25 free fermions in a polyomino of 14 squares

· A B · ·
C D E F ·
· G H I J
K L M N ·

A to N are unit squares. Spinless fermions fill the lowest 25 levels λₙ of the continuum −∇² in their union, which has hard walls. Bound each level and the total energy. Which level is sin πx sin πy?

Bounds are rounded outwards (lower ones down, upper ones up). Gaps and percentages come from the printed bounds.

With area 14, the Li–Yau bound on the sum is 2π×25²/14 ≥ 280.4. Cutting the region into rectangles, and freeing each side that isn't entirely wall, lowers every level. A rectangle's levels are π² times the sum of (half-waves/length)² along x and y:

piece | size | hard on | levels/π²
AB | 2×1 | left, right, top | (1/2)² + (1/2)² = 1/2; 1 + (1/2)² = 5/4; too high: (1/2)² + (3/2)² = 5/2
C, K | 1×1 | left, bottom, top | (1/2)² + 1 = 5/4; too high: (3/2)² + 1 = 13/4
DEFGHILMN | 3×3 | bottom | 0 + (1/6)² = 1/36; (1/3)² + (1/6)² = 5/36; 0 + (1/2)² = 1/4; (1/3)² + (1/2)² = 13/36; (2/3)² + (1/6)² = 17/36; 0 + (5/6)² = 25/36; (2/3)² + (1/2)² = 25/36; (1/3)² + (5/6)² = 29/36; 1 + (1/6)² = 37/36; (2/3)² + (5/6)² = 41/36; 1 + (1/2)² = 5/4; 0 + (7/6)² = 49/36; (1/3)² + (7/6)² = 53/36; 1 + (5/6)² = 61/36; (2/3)² + (7/6)² = 65/36; (4/3)² + (1/6)² = 65/36; (4/3)² + (1/2)² = 73/36; 0 + (3/2)² = 9/4; (1/3)² + (3/2)² = 85/36; 1 + (7/6)² = 85/36; too high: (4/3)² + (5/6)² = 89/36
J | 1×1 | right, bottom, top | (1/2)² + 1 = 5/4; too high: (3/2)² + 1 = 13/4

Hard partitions raise every level:

piece | size | levels/π²
AB | 2×1 | (1/2)² + 1 = 5/4; 1 + 1 = 2; (3/2)² + 1 = 13/4; too high: (1/2)² + 2² = 17/4
C, J, K | 1×1 | 1 + 1 = 2; too high: 1 + 2² = 5
DEFGHILMN | 3×3 | (1/3)² + (1/3)² = 2/9; (1/3)² + (2/3)² = 5/9; (2/3)² + (1/3)² = 5/9; (2/3)² + (2/3)² = 8/9; (1/3)² + 1 = 10/9; 1 + (1/3)² = 10/9; (2/3)² + 1 = 13/9; 1 + (2/3)² = 13/9; (1/3)² + (4/3)² = 17/9; (4/3)² + (1/3)² = 17/9; 1 + 1 = 2; (2/3)² + (4/3)² = 20/9; (4/3)² + (2/3)² = 20/9; 1 + (4/3)² = 25/9; (4/3)² + 1 = 25/9; (1/3)² + (5/3)² = 26/9; (5/3)² + (1/3)² = 26/9; (2/3)² + (5/3)² = 29/9; (5/3)² + (2/3)² = 29/9; too high: (4/3)² + (4/3)² = 32/9

Crouzeix–Raviart levels μₙ on triangles of diameter at most h give 1/λₙ ≤ 1/μₙ + (0.1893h)² (Liu). This proves λ₂₇ ≥ 31.1, which lets the Lehmann–Goerisch method turn 26 piecewise polynomial Ritz functions into lower bounds. Level by level, there are four lower bounds and two upper ones:

n | ≥ cut | ≥ enclosing 5×4 box | ≥ Liu | ≥ Lehmann | ≤ Ritz | ≤ partitioned
1 | 0.27 | 1.01 | 1.81 | 1.81957 | 1.81959 | 2.20
2 | 1.37 | 2.19 | 3.81 | 3.83387 | 3.83389 | 5.49
3 | 2.46 | 2.86 | 4.89 | 4.91975 | 4.91977 | 5.49
4 | 3.56 | 4.04 | 6.70 | 6.72904 | 6.72906 | 8.78
5 | 4.66 | 4.16 | 7.86 | 7.92691 | 7.92694 | 10.97
6 | 4.93 | 5.94 | 8.77 | 8.85208 | 8.85212 | 10.97
7 | 6.85 | 6.02 | 10.75 | 10.81763 | 10.81765 | 12.34
8 | 6.85 | 6.93 | 11.02 | 11.10470 | 11.10474 | 14.26
9 | 7.95 | 7.13 | 12.32 | 12.41135 | 12.41138 | 14.26
10 | 10.14 | 8.78 | 13.23 | 13.32062 | 13.32065 | 18.65
11 | 11.24 | 9.10 | 14.38 | 14.49674 | 14.49678 | 18.65
12 | 12.33 | 10.26 | 15.65 | 15.75331 | 15.75333 | 19.74
13 | 12.33 | 10.48 | 15.76 | 15.87285 | 15.87288 | 19.74
14 | 12.33 | 11.44 | 17.12 | 17.26594 | 17.26597 | 19.74
15 | 12.33 | 11.86 | 18.61 | 18.77746 | 18.77749 | 19.74
16 | 12.33 | 12.33 | 19.60 | 19.73920 | 19.73921 | 19.74
17 | 13.43 | 13.42 | 20.08 | 20.30209 | 20.30219 | 21.94
18 | 14.53 | 14.82 | 20.83 | 21.00873 | 21.00876 | 21.94
19 | 16.72 | 15.42 | 23.05 | 23.30899 | 23.30917 | 27.42
20 | 17.82 | 15.81 | 23.89 | 24.16359 | 24.16372 | 27.42
21 | 17.82 | 16.18 | 24.87 | 25.14806 | 25.14841 | 28.52
22 | 20.01 | 16.67 | 25.81 | 26.15653 | 26.15692 | 28.52
23 | 22.20 | 17.00 | 27.10 | 27.42792 | 27.42856 | 31.81
24 | 23.30 | 18.97 | 28.23 | 28.58479 | 28.58607 | 31.81
25 | 23.30 | 19.73 | 28.82 | 29.22732 | 29.22875 | 32.08

Below, bracketing sums the cut and partitioned columns, and the finer Liu row and the last row sum theirs. The other rows are separate runs. Rows with a polynomial degree use Lehmann–Goerisch and Ritz, on meshes that are plain or graded towards the re-entrant corners. Liu's totals are compared with the last upper bound.

method | size | total ≥ | total ≤ | gap/upper | time
bracketing | 5 and 5 pieces | 291 | 473 | 38% | –
Liu, h = 0.35 | 632 edges | 358.5 | – | 12% | 0.1 s
Liu, h = 0.088 | 10592 edges | 404.9 | – | 1.0% | 3.4 s
degree 2 | 185 functions | no bound, as Ritz value 26 is 31.92 | 427.6 | – | 30 ms
degree 3 | 445 functions | 400.2 | 410.3 | 2.5% | 80 ms
degree 3, graded | 1057 functions | 405.5 | 409.5 | 0.98% | 0.2 s
degree 5, graded | 4781 functions | 408.9690 | 408.9740 | 0.0012% | 0.9 s

The function sin πx sin πy vanishes on every grid line, so 2π² = 19.739… is an exact level. Only the enclosure of λ₁₆ contains it, so it is that level, and simple. It has 14 nodal domains, where Courant's theorem allows 16.